Building a superpotential for a Green–Sellin–Zachor potential, one function at a time

In the continuum in three dimensions, H = −½∇² + V(r) in atomic units, with V(r) = −(1 + 12/(1 + 1.5(e^(2r) − 1)))/r. Bound the lowest level E with ℓ = 0 and with ℓ = 1 by factorizing H. Errors are relative to the binding energy.

Bounds are rounded outwards (lower ones down, upper ones up). Errors come from the printed numbers, unless stated otherwise; those marked "under" are worst cases, rounded up.

For ℓ = 0 and any φ(r), let A = d/dr − 1/r + φ. On reduced radial functions H = ½A†A + L, where L = V + ½(φ′ + 2φ/r − φ²), so E ≥ inf L (Barta), as A†A ≥ 0. If the solution of Au = 0 has a finite norm and energy, it gives the upper bound ⟨L⟩. Maximizing inf L is a convex problem. Of 27 candidate terms, each step adds the one that does best and can be rounded and proved in interval arithmetic, with near ties going to the shorter formula. A few of the others, picked by rank, are compared with it, using unrounded and uncertified optima. The tables give each step's bounds, L at a few radii, and the time to round and prove the lower bound. Errors are measured from the middle of the node count's interval.

1. Alone, 1/(0.5 + r) leaves an error of 17%. Using e^(−2r) instead would make it 1.2 times as large, and using a constant instead would make it 3.2 times as large. With φ = 7.3/(0.5 + r), L = −1/r + 7.3/(r(0.5 + r)) − 30.295/(0.5 + r)² − 12/(r(1.5e^(2r) − 0.5)) ≥ −64.5, tightest at r ≈ 0.071. Here u = r (0.5 + r)^(−7.3).
2. Adding a constant removes 98% of the error. That gain would be 99% as large with r e^(−2r), 91% with e^(−5r) and under 1% with 1/r. With φ = 1.3/(0.5 + r) + 10.448, L = 9.448/r − 54.580352 + 1.3/(r(0.5 + r)) − 13.5824/(0.5 + r) − 1.495/(0.5 + r)² − 12/(r(1.5e^(2r) − 0.5)) ≥ −55.36, tightest at r ≈ 0.072 and 2.3. Here u = r (0.5 + r)^(−1.3) exp(−10.448r).
3. Adding e^(−5r) removes 97% of the error. That gain would be 95% as large with r e^(−2r), 85% with 1/(0.2 + r) and under 1% with 1/r. With φ = 1.6/(0.5 + r) + 10.1815 − 0.3796e^(−5r), L = 9.1815/r − 51.831471125 + 1.6/(r(0.5 + r)) − 16.2904/(0.5 + r) − 2.08/(0.5 + r)² − 12/(r(1.5e^(2r) − 0.5)) − 0.3796e^(−5r)/r + 4.8138974e^(−5r) + 0.60736e^(−5r)/(0.5 + r) − 0.07204808e^(−10r) ≥ −55.1597, tightest at r ≈ 0.044 and 0.17.
4. Adding e^(−10r) removes 96% of the error. That gain would be 99% as large with r e^(−10r). With φ = 1.4143/(0.5 + r) + 10.3738 − 0.16131e^(−5r) − 0.0409845e^(−10r), φ′ = −5.6572/(1 + 2r)² + 0.80655e^(−5r) + 0.409845e^(−10r) and L ≥ −55.15456, tightest at r ≈ 0.038 and 0.14.

A validated node count gives −55.1543513 < E < −55.1543512.
step | lower | error | upper | error | L(0.01) | L(0.053) | L(0.11) | L(0.19) | L(0.4) | time
1 | −64.5 | 17% | −53.9 | 2.3% | 50.2 | −62.8 | −61.4 | −50.5 | −30.2 | 10 ms
2 | −55.36 | 0.37% | −55.15419 | 0.00029% | −51.97 | −55.30 | −55.28 | −55.06 | −54.86 | 30 ms
3 | −55.1597 | 0.0097% | −55.1543486 | 4.8×10⁻⁶% | −55.0638 | −55.1591 | −55.1568 | −55.1587 | −55.0582 | 60 ms
4 | −55.15456 | 0.00038% | −55.15435121 | under 2×10⁻⁷% | −55.15004 | −55.15449 | −55.15449 | −55.15441 | −55.15265 | 0.1 s

Refitting without one term multiplies the final unrounded error by 5900 (1/(0.5 + r)), 1300 (a constant), 160 (e^(−5r)) and 26 (e^(−10r)). At step 4 the dual optimum (uncertified), the lowest-energy distribution that these terms can't rule out, puts probabilities 0.3297, 0.6613 and 0.0090 at r ≈ 0.04017, 0.1524 and 0.7722. Its ⟨r⟩ ≈ 0.121 and ⟨V⟩ ≈ −134 compare with the true 0.120 and −134.

For ℓ = 1, L = V + ½(φ′ + 4φ/r − φ²).

1. Alone, 1/(1 + r) leaves an error of 13%. Using e^(−r) instead would make it 3.6 times as large, and using 1/√r instead would make it 8.7 times as large. With φ = 6.6/(1 + r), L = −1/r + 13.2/(r(1 + r)) − 25.08/(1 + r)² − 12/(r(1.5e^(2r) − 0.5)) ≥ −2.3, tightest at r ≈ 0.39. Here u = r² (1 + r)^(−6.6).
2. Adding e^(−r) removes 89% of the error. That gain would be 76% as large with r/√(4 + r²). With φ = 9/(1 + r) − 2.5e^(−r), L = −1/r + 18/(r(1 + r)) − 45/(1 + r)² − 5e^(−r)/r + 1.25e^(−r) + 22.5e^(−r)/(1 + r) − 3.125e^(−2r) − 12/(r(1.5e^(2r) − 0.5)) ≥ −2.07, tightest at r ≈ 0.61. Here u = r² (1 + r)⁻⁹ exp(−2.5e^(−r)).
3. Adding r e^(−0.25r²) removes 74% of the error. That gain would be 99% as large with 1/√r. With φ = 10/(1 + r) − 3.5e^(−r) − 0.145r e^(−0.25r²), φ′ = −10/(1 + r)² + 3.5e^(−r) + 0.0725(r² − 2)e^(−0.25r²) and L ≥ −2.0484, tightest at r ≈ 0.30 and 0.93.

A validated node count gives −2.040743 < E < −2.040742.
step | lower | error | upper | error | L(0.1) | L(0.31) | L(0.55) | L(0.94) | L(2) | time
1 | −2.3 | 13% | −2.011 | 1.5% | −0.81 | −2.25 | −2.22 | −1.86 | −1.16 | 20 ms
2 | −2.07 | 1.4% | −2.04010 | 0.031% | −1.798 | −2.036 | −2.069 | −2.054 | −1.785 | 20 ms
3 | −2.0484 | 0.38% | −2.04059 | 0.0075% | −1.9747 | −2.0482 | −2.0418 | −2.0480 | −1.902 | 50 ms

These factorizations alone put the excitation energy between 53.1059 and 53.1140.